Choosing moments to bound the energy of 1H-azepine in the Hubbard model

The molecule is C₆H₇N, with the SMILES C1=CC=CNC=C1. Its seven heavy atoms, numbered in that order, have one π orbital each, and the seven bonds are 1–2–…–7 and 1–7. The Hamiltonian is H = −t Σ hᵢⱼ + Σ εᵢnᵢ + U Σ nᵢ↑nᵢ↓, where hᵢⱼ = Σσ (c†ᵢσ cⱼσ + h.c.) hops along a bond. Here t = 1 and U = 1.5, so energies are in units of t. The site energy εᵢ is −2.25 on nitrogen 5, and 0 elsewhere.

E₀ is the lowest energy of this finite lattice model with eight π electrons. Which of 11 families of constraints raise a lower bound on it most?

Bounds are rounded outwards (lower ones down, upper ones up). Unless stated otherwise, gaps and percentages come from the printed numbers.

The Hückel levels are −3.014, −1.675, −1.247, −0.034, 0.445, 1.473 and 1.802, so eight free electrons close a shell below a gap of 0.479, at a total of −11.94. With the interaction, the best determinant found, which breaks spin symmetry with |n↑ − n↓| up to 0.39, gives E₀ ≤ −8.31997, and a Lanczos vector of spin 0 over 1225 determinants gives E₀ ≤ −8.60402. Their difference, 0.28405, serves as the correlation energy.

A ground state makes the matrix ⟨A†B⟩ positive semidefinite for A, B in any list of operators, and has ⟨A†(Σnᵢ − 8)⟩ = 0, so the least ⟨H⟩ under these conditions is a lower bound. The first list has 1, cᵢσ, nᵢ, nᵢ↑nᵢ↓, cᵢ↑cᵢ↓, the spins Sᵢ and their adjoints. Averaging over spin rotations and the symmetry (1↔2, 3↔7, 4↔6) leaves 89 unknown moments, and the bound is −10.41416. No state has the optimal moments found. They make atom 4 empty, single and double with probabilities p₀ = 0.000, p₁ = 1.000 and p₂ = 0.000, for which Cauchy–Schwarz limits √(⟨h₃₄⟩² + ⟨h₄₅⟩²) to √(8p₁)(√p₀ + √p₂) = 0.00, yet they have √(1.761² + 0.451²) = 1.82.

At atom 1 the equations of motion are
  [c₁↑, H] = −c₂↑ − c₇↑ + 1.5n₁↓c₁↑,
  [n₁↓c₁↑, H] = 1.5n₁↓c₁↑ − (n₁↓c₂↑ − S⁻₁c₂↓ + c†₂↓c₁↑c₁↓) − (n₁↓c₇↑ − S⁻₁c₇↓ + c†₇↓c₁↑c₁↓).
They suggest some of these 11 candidates, each taken together with adjoints, spin-rotated images and i ↔ j:
- Hubbard operators: nᵢ↓cᵢ↑ on the 7 atoms
- spin-flip hops: c†ᵢ↑cⱼ↓ on the 7 bonds
- triplet pairs: cᵢ↑cⱼ↑ on the 7 bonds
- spin-dressed electrons: Sᶻᵢcⱼ↑ + S⁻ᵢcⱼ↓ on the 7 bonds
- charge-dressed electrons: nᵢcⱼ↑ on the 7 bonds
- spin-3/2 operators: S⁺ᵢcⱼ↓ on the 7 bonds
- spin twists: Sᵢ×Sⱼ on the 7 bonds
- distant spin dressings: Sᶻᵢcₖ↑ + S⁻ᵢcₖ↓ on the 7 pairs i, k two bonds apart
- distant pairs: cᵢσ cₖσ′ on the 7 pairs i, k two bonds apart
- three-site operators: the spin-½ parts of c†cc, one factor per atom, on the 7 connected triples
- three-site density matrices: ρ ⪰ 0 on the 7 connected triples

Each round tries every candidate left. The table gives the share of the remaining gap that it closes, and the best is kept. A row ends when its family is kept. We stop after six rounds. Figures for sets whose bounds aren't printed use unrounded values.

candidate | round 1 | round 2 | round 3 | round 4 | round 5 | round 6
Hubbard operators | 84%
spin-flip hops | 13% | 0% | 7% | 1% | 0.5% | 1%
triplet pairs | 0% | 0% | 0% | 0.3% | 0.5% | 0%
spin-dressed electrons | 0% | 66%
charge-dressed electrons | 52% | 14% | 17% | 38% | 40%
spin-3/2 operators | 0% | 0% | 18% | 0% | 0% | 0%
spin twists | 0% | 0% | 7% | 0% | 0% | 0%
distant spin dressings | 0% | 49% | 43% | 41%
distant pairs | 1% | 0% | 3% | 1% | 2% | 0%
three-site operators | 0% | 14% | 57%
three-site density matrices | 75% | 37% | 35% | 31% | 28% | 12%

round | added | moments | largest block | seconds for the kept set | E₀ ≥ | gap/correlation energy
1 | Hubbard operators | 122 | 8 | 0.1 | −8.88853 | 100%
2 | spin-dressed electrons | 234 | 15 | 0.2 | −8.69947 | 34%
3 | three-site operators | 950 | 36 | 3.4 | −8.64535 | 15%
4 | distant spin dressings | 1276 | 43 | 6.2 | −8.62859 | 8.6%
5 | charge-dressed electrons | 1589 | 50 | 10 | −8.61885 | 5.2%
6 | three-site density matrices | 1702 | 50 | 14 | −8.61700 | 4.6%

The spin-dressed electrons work together with the Hubbard operators: they raise the bound by under 0.001 in round 1, but by 0.18906 in round 2. Once the Hubbard operators are in, the gain from three-site density matrices falls from 1.364 to 0.105. Leaving one family out of the final set multiplies its gap by 2.1 (Hubbard operators), 3.0 (spin-dressed electrons), 2.9 (three-site operators), 1.68 (distant spin dressings), 1.36 (charge-dressed electrons) and 1.14 (three-site density matrices).

Here are some uncertified moments of the optima found, beside the symmetry-averaged trial state's. Spin correlations are left out where the energy needn't fix them yet.

moment | round 1 | round 2 | round 6 | trial state
⟨n₁⟩ | 1.048 | 1.036 | 1.029 | 1.028
⟨n₃⟩ | 1.077 | 1.086 | 1.090 | 1.092
⟨n₄⟩ | 1.003 | 0.976 | 0.971 | 0.968
⟨n₅⟩ | 1.745 | 1.804 | 1.818 | 1.826
⟨n₁↑n₁↓⟩ | 0.170 | 0.185 | 0.192 | 0.194
⟨n₃↑n₃↓⟩ | 0.199 | 0.222 | 0.231 | 0.234
⟨n₄↑n₄↓⟩ | 0.128 | 0.149 | 0.157 | 0.158
⟨n₅↑n₅↓⟩ | 0.747 | 0.809 | 0.824 | 0.831
⟨h₁₂⟩ | 1.313 | 1.471 | 1.526 | 1.552
⟨h₁₇⟩ | 1.015 | 0.861 | 0.810 | 0.787
⟨h₃₄⟩ | 1.407 | 1.557 | 1.598 | 1.622
⟨h₄₅⟩ | 0.709 | 0.606 | 0.579 | 0.565
⟨S₁·S₂⟩ | – | −0.372 | −0.353 | −0.357
⟨S₁·S₇⟩ | – | −0.149 | −0.108 | −0.096
⟨S₃·S₄⟩ | – | −0.384 | −0.376 | −0.381
⟨S₄·S₅⟩ | – | −0.036 | −0.031 | −0.028

The mean occupations per one-electron orbital, each rounded on its own, are:

level | round 1 | round 2 | round 6 | trial state
−3.014 | 1.996 | 1.991 | 1.992 | 1.992
−1.675 | 1.986 | 1.973 | 1.970 | 1.970
−1.247 | 1.968 | 1.960 | 1.957 | 1.953
−0.034 | 1.450 | 1.749 | 1.810 | 1.850
0.445 | 0.534 | 0.255 | 0.194 | 0.156
1.473 | 0.041 | 0.037 | 0.042 | 0.044
1.802 | 0.026 | 0.034 | 0.036 | 0.034

With the multipliers checked in interval arithmetic, the families kept give −8.61700 ≤ E₀ ≤ −8.60402.